Frustrating spins 1/2 on an 11-site fragment of the triangular lattice

All 11 sites have spin s = 1/2. H = Σ J Sᵢ·Sⱼ over 16 bonds:
J = 2 on 1–2, 2–5, 9–11, 10–11
J = 1 on 1–4, 3–4, 4–5, 4–6, 6–8, 7–8, 8–9, 8–10
J = x on 1–5, 3–6, 6–7, 9–10
As x rises from 0, bound the first point x* at which the ground state's total spin changes.

Bounds are rounded outwards (lower ones down, upper ones up), and the intercepts and slopes of the states' lines are rounded up. Percentages come from the printed bounds.

Write H = A + xB. For x ≤ 0, Lieb–Mattis applies to the sublattices {1,3,5,6,7,9,10} and {2,4,8,11}, of spins 7×1/2 = 7/2 and 4×1/2 = 2, so S = 3/2. Let E be the lowest energy with S = 3/2, and F that of the other 5 sectors. Certified diagonalization (<0.1 s) gives, at x = 0:
S | multiplets | energy ≥ | slope ⟨B⟩ ≤
1/2 | 132 | −6.630 | 0.591
3/2 | 165 | −6.804 | 0.961
5/2 | 110 | −4.941 | 0.936
7/2 | 44 | −2.752 | 0.994
9/2 | 10 | 0.607 | 0.995
The one sector left out has energy ≥ 3.999.

Split B into solvable pieces, with S(…) summing spins:
  S₆·S(3,7) ≥ −(1/2)×(1 + 1) = −1
  S₁·S₅ ≥ −(1/2)×(1/2 + 1) = −0.75; likewise S₉·S₁₀
So B ≥ −1 − 2×0.75 = −2.5. By Weyl, F ≥ −6.63 − 2.5x while E's state at x = 0 gives E ≤ −6.803 + 0.961x, so x* ≥ 0.173/3.461 ≥ 0.0499.

E and F are concave, so they lie above their chords and below their states' lines ⟨A⟩ + x⟨B⟩. The spin holds while one of E's lines is under F's chords, and has changed once one of F's lines is under E's chords. A coarse scan first finds the spin changed at x = 0.5, so start there.
x = 0.5: E ≥ −6.328 with line −6.798 + 0.943x, and F ≥ −6.433 (S = 1/2) with line −6.233 − 0.398x.
  −6.798 + 0.943x minus F's chord is −0.168 at 0 and 0.1065 at 0.5, so x* ≥ 0.5×0.168/0.2745 ≥ 0.30.
  −6.233 − 0.398x minus E's chord is 0.571 at 0 and −0.104 at 0.5, so x* ≤ 0.5×0.571/0.675 ≤ 0.423.
x = 0.35: E ≥ −6.47 with line −6.801 + 0.95x, and F ≥ −6.438 (S = 1/2) with line −6.615 + 0.511x.
  [0, 0.35] is safe: at worst, at 0.35, −6.468 < −6.438.
  −6.801 + 0.95x minus F's chord is −0.0305 at 0.35 and 0.107 at 0.5, so x* ≥ 0.35 + 0.15×0.0305/0.1375 ≥ 0.383.
x = 0.4: E ≥ −6.422 with line −6.8 + 0.948x, and F ≥ −6.412 (S = 1/2) with line −6.611 + 0.499x.
  [0.35, 0.4] is safe: at worst, at 0.4, −6.421 < −6.412.
  −6.801 + 0.95x minus F's chord is −0.009 at 0.4 and 0.107 at 0.5, so x* ≥ 0.4 + 0.1×0.009/0.116 ≥ 0.407.
x = 0.43: E ≥ −6.3936 with line −6.8003 + 0.9461x, and F ≥ −6.405 (S = 1/2) with line −6.238 − 0.3879x.
  −6.8003 + 0.9461x minus F's chord is −0.00986 at 0.4 and 0.011523 at 0.43, so x* ≥ 0.4 + 0.03×0.00986/0.021383 ≥ 0.4138.
  −6.238 − 0.3879x minus E's chord is 0.02884 at 0.4 and −0.011197 at 0.43, so x* ≤ 0.4 + 0.03×0.02884/0.040037 ≤ 0.4217.
x = 0.42: E ≥ −6.4031 with line −6.8005 + 0.9466x, and F ≥ −6.4019 (S = 1/2) with line −6.6092 + 0.4938x.
  [0.4, 0.42] is safe: at worst, at 0.42, −6.4029 < −6.4019.
  −6.8003 + 0.9461x minus F's chord is −0.001038 at 0.42 and 0.011523 at 0.43, so x* ≥ 0.42 + 0.01×0.001038/0.012561 ≥ 0.4208.

So 0.4208 ≤ x* ≤ 0.4217. The width is 0.21% of the lower end, and Weyl's bound reached 12% of that end. To first order in x, S = 1/2 would cross at (−6.63 + 6.804)/(0.961 − 0.591) ≈ 0.470. Classical spins start to cant near 0.500. Further diagonalization finds a ground state with S = 1/2 at x = 0.423, 0.5, 1, 1.5 and 2; S = 1/2 or 3/2 (tied to rounding) at x = 3, 5 and 10.